A ground-state mean from energy bounds: a compass model in a field on an open chain of three sites

Each site has a spin ½ with Pauli matrices X, Y, Z, and a string is a product of these. Enclose ⟨O⟩ in any ground state, for
  (a) H = −Z₁Z₂ − X₂X₃ − Y₁ − Y₂ − Y₃
    O = X₂X₃
  (b) H = 2Z₁Z₂ + 2X₂X₃ − Y₁ − Y₂ − Y₃
    O = Y₁ + Y₂ + Y₃
  (c) H = −X₁X₂ − Z₂Z₃ − X₁ − X₂ − X₃
    O = X₁ + X₂ + X₃

Bounds are rounded outwards (lower ones down, upper ones up). Percentages come from the rounded numbers as printed.

(a) For an upper bound, take the state (unnormalized, with Z = 1 on ↑):
  −2i|↑↑↑⟩ + 3|↑↑↓⟩ + 2|↑↓↑⟩ + i|↑↓↓⟩ + |↓↑↑⟩ + 2i|↓↑↓⟩ + 3i|↓↓↑⟩ − 2|↓↓↓⟩ on sites 1, 2 and 3, with ⟨Y₁⟩ = ⟨Y₃⟩ = 8/9, ⟨Y₂⟩ = 7/9, ⟨Z₁Z₂⟩ = ⟨X₂X₃⟩ = 4/9
This gives ⟨H⟩ = −4/9 − 4/9 − 8/9 − 7/9 − 8/9 = −31/9 ≤ −3.4444.

If K = H + λO has ⟨K⟩ ≥ L in every state, then in a ground state λ⟨O⟩ is at least L minus the trial energy.

For λ = 1/2, K = −Z₁Z₂ − (1/2)X₂X₃ − Y₁ − Y₂ − Y₃. On any set of mutually anticommuting strings P, Σ⟨P⟩² ≤ 1, because the operator Σ⟨P⟩P has the mean Σ⟨P⟩² and squares to that same number. These inequalities can be added with weights. The weighted sets
  1 × {Z₁Z₂, Y₁}
  1 × {Z₁Z₂, X₂X₃, Y₂}
  1 × {X₂X₃, Y₃}
add up to 2⟨Z₁Z₂⟩² + 2⟨X₂X₃⟩² + ⟨Y₁⟩² + ⟨Y₂⟩² + ⟨Y₃⟩² ≤ 3. By Cauchy–Schwarz, with each squared coupling divided by its coefficient in that sum,
  ⟨K⟩² ≤ 3·(1/2 + (1/4)/2 + 1 + 1 + 1) = 87/8,
so ⟨O⟩ ≥ (−√(87/8) + 31/9)/(1/2) ≥ 0.293.

For λ = −1/2, K = −Z₁Z₂ − (3/2)X₂X₃ − Y₁ − Y₂ − Y₃. The weighted sets
  4 × {Z₁Z₂, Y₁}
  5 × {Z₁Z₂, X₂X₃, Y₂}
  4 × {X₂X₃, Y₃}
add up to 9⟨Z₁Z₂⟩² + 9⟨X₂X₃⟩² + 4⟨Y₁⟩² + 5⟨Y₂⟩² + 4⟨Y₃⟩² ≤ 13. By Cauchy–Schwarz,
  ⟨K⟩² ≤ 13·(1/9 + (9/4)/9 + 1/4 + 1/5 + 1/4) = 2483/180,
so ⟨O⟩ ≤ (√(2483/180) − 31/9)/(1/2) ≤ 0.540.

Hence 0.293 ≤ ⟨O⟩ ≤ 0.540, which is 12% of [−1, 1]. Numerically (uncertified) ⟨O⟩ ≈ 0.408.

(b) For an upper bound, take the state:
  4|↑↑↑⟩ + i|↑↑↓⟩ + 4i|↑↓↑⟩ − 7|↑↓↓⟩ + 7i|↓↑↑⟩ − 4|↓↑↓⟩ − |↓↓↑⟩ − 4i|↓↓↓⟩ on sites 1, 2 and 3, with ⟨Y₁⟩ = ⟨Y₃⟩ = 32/41, ⟨Y₂⟩ = 23/41, ⟨Z₁Z₂⟩ = ⟨X₂X₃⟩ = −24/41
This gives ⟨H⟩ = 2·(−24/41) + 2·(−24/41) − 32/41 − 23/41 − 32/41 = −183/41 ≤ −4.4634.

For λ = 1/2, K = 2Z₁Z₂ + 2X₂X₃ − (1/2)Y₁ − (1/2)Y₂ − (1/2)Y₃. The weighted sets
  1 × {Z₁Z₂, Y₁}
  3 × {Z₁Z₂, X₂X₃, Y₂}
  1 × {X₂X₃, Y₃}
add up to 4⟨Z₁Z₂⟩² + 4⟨X₂X₃⟩² + ⟨Y₁⟩² + 3⟨Y₂⟩² + ⟨Y₃⟩² ≤ 5. By Cauchy–Schwarz,
  ⟨K⟩² ≤ 5·(4/4 + 4/4 + (1/4)/1 + (1/4)/3 + (1/4)/1) = 155/12,
so ⟨O⟩ ≥ (−√(155/12) + 4.4634)/(1/2) ≥ 1.738.

For λ = −1/2, K = 2Z₁Z₂ + 2X₂X₃ − (3/2)Y₁ − (3/2)Y₂ − (3/2)Y₃. The weighted sets
  4 × {Z₁Z₂, Y₁}
  5 × {Z₁Z₂, X₂X₃, Y₂}
  4 × {X₂X₃, Y₃}
add up to 9⟨Z₁Z₂⟩² + 9⟨X₂X₃⟩² + 4⟨Y₁⟩² + 5⟨Y₂⟩² + 4⟨Y₃⟩² ≤ 13. By Cauchy–Schwarz,
  ⟨K⟩² ≤ 13·(4/9 + 4/9 + (9/4)/4 + (9/4)/5 + (9/4)/4) = 11531/360,
so ⟨O⟩ ≤ (√(11531/360) − 4.4634)/(1/2) ≤ 2.393.

Hence 1.738 ≤ ⟨O⟩ ≤ 2.393, which is 11% of [−3, 3]. Numerically ⟨O⟩ ≈ 2.155.

(c) For an upper bound, take these blocks side by side:
  |↑⟩ + |↓⟩ on site 1, with ⟨X₁⟩ = 1
  4|↑↑⟩ + 3|↑↓⟩ + 3|↓↑⟩ + 4|↓↓⟩ on sites 2 and 3, with ⟨X₂⟩ = ⟨X₃⟩ = 24/25, ⟨Z₂Z₃⟩ = 7/25
A term's mean is the product of its parts' means in the blocks. This gives ⟨H⟩ = −24/25 − 7/25 − 1 − 24/25 − 24/25 = −4.16.

For λ = 1/2, K = −X₁X₂ − Z₂Z₃ − (1/2)X₁ − (1/2)X₂ − (1/2)X₃. The weighted sets
  1 × {X₁}
  2 × {X₁X₂, Z₂Z₃}
  1 × {Z₂Z₃, X₂}
  1 × {Z₂Z₃, X₃}
add up to 2⟨X₁X₂⟩² + 4⟨Z₂Z₃⟩² + ⟨X₁⟩² + ⟨X₂⟩² + ⟨X₃⟩² ≤ 5. By Cauchy–Schwarz,
  ⟨K⟩² ≤ 5·(1/2 + 1/4 + (1/4)/1 + (1/4)/1 + (1/4)/1) = 15/2,
so ⟨O⟩ ≥ (−√(15/2) + 4.16)/(1/2) ≥ 2.842.

For λ = −1/2, K = −X₁X₂ − Z₂Z₃ − (3/2)X₁ − (3/2)X₂ − (3/2)X₃. The weighted sets
  3 × {X₁}
  2 × {X₁X₂, Z₂Z₃}
  3 × {Z₂Z₃, X₂}
  3 × {Z₂Z₃, X₃}
add up to 2⟨X₁X₂⟩² + 8⟨Z₂Z₃⟩² + 3⟨X₁⟩² + 3⟨X₂⟩² + 3⟨X₃⟩² ≤ 11. By Cauchy–Schwarz,
  ⟨K⟩² ≤ 11·(1/2 + 1/8 + (9/4)/3 + (9/4)/3 + (9/4)/3) = 253/8,
so ⟨O⟩ ≤ (√(253/8) − 4.16)/(1/2) ≤ 2.928.

Hence 2.842 ≤ ⟨O⟩ ≤ 2.928, which is 1.4% of [−3, 3]. Numerically ⟨O⟩ ≈ 2.897.